Temple's bound by hand for the lowest Pᵉ level of charges −3, −1, +9 with masses 5, 1, ∞

Particles 1, 2 and 3 have charges −3, −1, +9 and masses 5, 1, ∞, and move in continuous space. With ħ = 1,
H = p₁²/10 + p₂²/2 − 27/r₁ − 9/r₂ + 3/r₁₂,
where r₁ and r₂ are measured from particle 3.
The Pᵉ sector has L = 1 and even parity. It has no s orbitals, so its continuum starts at E∞ = −455.625, the 2p energy of the pair (1, 3). Enclose its lowest level E₁ with a single exponential, relative to the binding energy B = E∞ − E₁.

Bounds are rounded outwards (lower ones down, upper ones up). Gaps and the final percentages come from the printed numbers.

The next level. Removing the positive term 3/r₁₂ lowers the first levels to −465.75 (2p2p), −460.125 (2p3p), −458.1562… (2p4p) and −457.245 (2p5p). On 2p2p, 2p3p and 2p4p, r₁₂ has the matrix D ≈ [0.55703, −0.19625, −0.082054; −0.19625, 1.3895, −0.41772; −0.082054, −0.41772, 2.5559], and by Cauchy–Schwarz 1/r₁₂ is at least the operator that is D⁻¹ on them and 0 elsewhere (Bazley's projection). Adding 3D⁻¹ to their energies gives [−459.9932, 0.9135, 0.3341; 0.9135, −457.7094, 0.4241; 0.3341, 0.4241, −456.9024], with eigenvalues −460.323, −457.708 and −456.574. 2p5p and the higher states stay put, so, rounding down, E₂ ≥ −457.71. With no level in between, (H − E₁)(H + 457.71) ≥ 0, which is Temple's E₁ ≥ ⟨H⟩ − σ²/(−457.71 − ⟨H⟩) for a state with ⟨H⟩ < −457.71 and variance σ².

An uncorrelated function. Take φ = A exp(−67.5r₁ − 3r₂), with wⱼ = xⱼ + iyⱼ, A = w₁z₂ − z₁w₂ and θᵢ the angle at particle i:
Hφ/φ = −460.125 − 3/r₂ + 3/r₁₂.
Here ⟨1/r₂⟩ = 1.5 and ⟨1/r₁₂⟩ ≈ 1.497067, so ⟨H⟩ ≈ −460.125000 − 4.500000 + 4.491201 = −460.133799, which rounds up to −460.13379. Also ⟨1/r₁₂²⟩ ≈ 2.982811, ⟨1/r₂²⟩ = 3 and ⟨1/(r₂r₁₂)⟩ ≈ 2.984331. The covariances of 1/r₂ and 1/r₁₂ are
[0.75000, 0.73873; 0.73873, 0.74160].
Weighted by the coefficients in Hφ/φ, the diagonal gives 6.7500 + 6.6744 and the cross terms −13.2971, so σ² ≈ 0.1273. Subtracting 0.1273/2.42379 gives −460.1864 ≤ E₁ ≤ −460.13379.

For scale, a separate calculation with 111 Hylleraas terms gives −460.1341377 ≤ E₁ ≤ −460.1341342, whose upper end gives B ≈ 4.51. These are several choices of exp(−αr₁ − βr₂ + γr₁₂), some tuned on a coarse grid:
choice | α, β, γ | E₁ ≤ | σ² | E₁ ≥ | gap/B
hydrogenic | 67.5, 4.5, 0 | −459.0293 | 14.8 | −470.3 | 2.5
tuned for ⟨H⟩ at γ = 0 | 67.5, 3, 0 | −460.13379 | 0.1273 | −460.1864 | 0.012
tuned for Temple at γ = 0 | 67.5, 3, 0 | −460.13379 | 0.1273 | −460.1864 | 0.012
tuned for ⟨H⟩ | 67.5, 3, 0 | −460.13379 | 0.1273 | −460.1864 | 0.012
tuned for Temple | 67.5, 3, 0 | −460.13379 | 0.1273 | −460.1864 | 0.012
exact cusps | 67.5, 4.5, 1.25 | −459.9529 | 56.7 | −485.3 | 5.6

One more term, ψ = (1 + t f) A exp(−67.5r₁ − 3r₂), with t chosen for the lower bound:
f | t | E₁ ≤ | σ² | E₁ ≥ | gap/B
r₁₂ | 0.025 | −460.1333 | 0.1035 | −460.1761 | 0.0095
r₁₂² | 0.008 | −460.1336 | 0.11974 | −460.1831 | 0.011
r₁r₂ cos θ₃ | −0.015 | −460.1338 | 0.1205 | −460.1836 | 0.011
r₂² | 0.088 | −460.12167 | 0.149 | −460.1835 | 0.014
(r₁₂ − r₂) | 0.026 | −460.13388 | 0.102 | −460.1760 | 0.0093
The table leaves out f = (r₁ − r₂)², r₁r₂, r₁ and r₂, each of which removes under 3% of the lower bound's error. For f = (r₁₂ − r₂), in Lehmann's form, E₁ ≥ −457.71 + ‖(H + 457.71)ψ‖²/⟨ψ|H + 457.71|ψ⟩ ≈ −457.71 − (6.0021 − 1.9179t + 37.275t²)/(2.4238 + 0.010653t − 0.10115t²), which at t = 0.026 is at least −460.1760.

Measured from −460.1341342, that function's upper bound is 0.0056% of B higher and its lower bound 0.93% lower, against 120% without repulsion. Bazley's small matrix itself gives E₁ ≥ −460.33, which is 4.3% lower.